The order of the low levels of Li₃He⁹⁺ (line with spacings R, 3R/2 and R, R = 1 bohr)

Two electrons move in the continuum around fixed nuclei: Li(1), Li(2), Li(3) and He lie on a line in that order, with spacings R, 3R/2 and R, where R = 1. In atomic units Ĥ = h₁ + h₂ + 1/r₁₂, with h = −∇²/2 − 3/r_Li(1) − 3/r_Li(2) − 3/r_Li(3) − 2/r_He. Energies omit the nuclear repulsion, 6/1 + 9/1 + 9/1.5 + 6/2.5 + 9/2.5 + 6/3.5 ≈ 28.714. The point group is C∞v, of whose rotations about the z axis only multiples of 45° are used to sort the states. Levels are numbered 1¹Σ⁺, 2¹Σ⁺, … in each sector. How much of their order can be proved?

Bounds are rounded outwards (lower ones down, upper ones up). Gaps come from the printed numbers.

The states of h below −3.08 are counted by the eigenvalues above 1 of its Birman–Schwinger kernel. Expanding that in 2024 Sturmians, with a bound on the rest, shows that eigenvalue number 24 is at most 0.988, so there are only 23: 9×σ + 5×π + 2×δ. Gaussian orbitals |i⟩ approximate those, and 2×σ + 2×π more allow for correlation. Bounds on their residuals prove h ≥ Σ eᵢ|i⟩⟨i| − 3.08(1 − P), where P projects on all 29. These are the main ones used below, with their radius about the centre of charge, their mean inverse distance from each kind of centre (which shows where they sit) and their e:

orbital | √⟨r²⟩ | ⟨1/r_Li(1)⟩ | ⟨1/r_Li(2)⟩ | ⟨1/r_Li(3)⟩ | ⟨1/r_He⟩ | e
1σ | 1.03 | 1.48 | 2.57 | 0.67 | 0.39 | −10.607
2σ | 1.13 | 0.54 | 0.71 | 2.85 | 1.03 | −9.710
3σ | 1.45 | 2.50 | 1.62 | 0.60 | 0.38 | −8.546
4σ | 1.78 | 0.39 | 0.61 | 1.16 | 2.02 | −6.475

Without repulsion a configuration has its bare energy, the sum of its e. A state with an electron outside P is only known to lie above −10.607 − 3.08 = −13.687, a ceiling on every bound from these orbitals. Bazley's projection restores part of the repulsion: by Cauchy–Schwarz, 1/r₁₂ is at least the operator that is (Q r₁₂ Q)⁻¹ on a set Q of configurations and 0 elsewhere, so that replacement lowers every level. Here Q holds all 841 products, and the true Ĥ in the same space gives upper bounds (44 s). Each gap is relative to the level's distance below the one-electron ion at −10.593.

level | leading configuration (uncertified) | its bare energy | lower | upper | gap
1¹Σ⁺ | (1σ)² 57% | −10.607 − 10.607 = −21.214 | −19.974 | −19.893 | 0.87%
1³Σ⁺ | 1σ 2σ 99% | −10.607 − 9.710 = −20.317 | −19.749 | −19.724 | 0.27%
2¹Σ⁺ | 1σ 2σ 58% | −10.607 − 9.710 = −20.317 | −19.526 | −19.408 | 1.3%
2³Σ⁺ | 1σ 3σ 97% | −10.607 − 8.546 = −19.153 | −18.288 | −18.220 | 0.89%
3¹Σ⁺ | (2σ)² 47% | −9.710 − 9.710 = −19.420 | −18.133 | −18.026 | 1.4%
4¹Σ⁺ | 1σ 3σ 49% | −10.607 − 8.546 = −19.153 | −17.752 | −17.525 | 3.3%
3³Σ⁺ | 2σ 3σ 96% | −9.710 − 8.546 = −18.256 | −17.735 | −17.699 | 0.51%
5¹Σ⁺ | 2σ 3σ 49% | −9.710 − 8.546 = −18.256 | −17.450 | −17.271 | 2.7%
4³Σ⁺ | 1σ 4σ 98% | −10.607 − 6.475 = −17.082 | −16.615 | −16.584 | 0.52%

The same calculation puts every other level at −16.577 or above, so exactly 5·1 + 4·3 = 17 states lie lower, counting each level's spin and spatial degeneracy. The proved order is 1¹Σ⁺ < 1³Σ⁺ < 2¹Σ⁺ < 2³Σ⁺ < 3¹Σ⁺ < {4¹Σ⁺, 3³Σ⁺} < 5¹Σ⁺ < 4³Σ⁺, with overlapping enclosures in braces.

Separate Temple–Lehmann bounds with correlated Gaussians narrow 1¹Σ⁺ to [−19.90395, −19.89875] and 1³Σ⁺ to [−19.725374, −19.724763].

Where one configuration makes up at least half of both a triplet and a singlet of the same symmetry, the best of these enclosures test Hund's rule. The means are those of the pure configuration in each spin:

configuration | levels | ⟨r₁₂⟩ | ⟨1/r₁₂⟩ | singlet − triplet | lower level
1σ 2σ | 1³Σ⁺, 2¹Σ⁺ | 1.88, 1.69 | 0.588, 0.773 | [0.198763, 0.317374] | triplet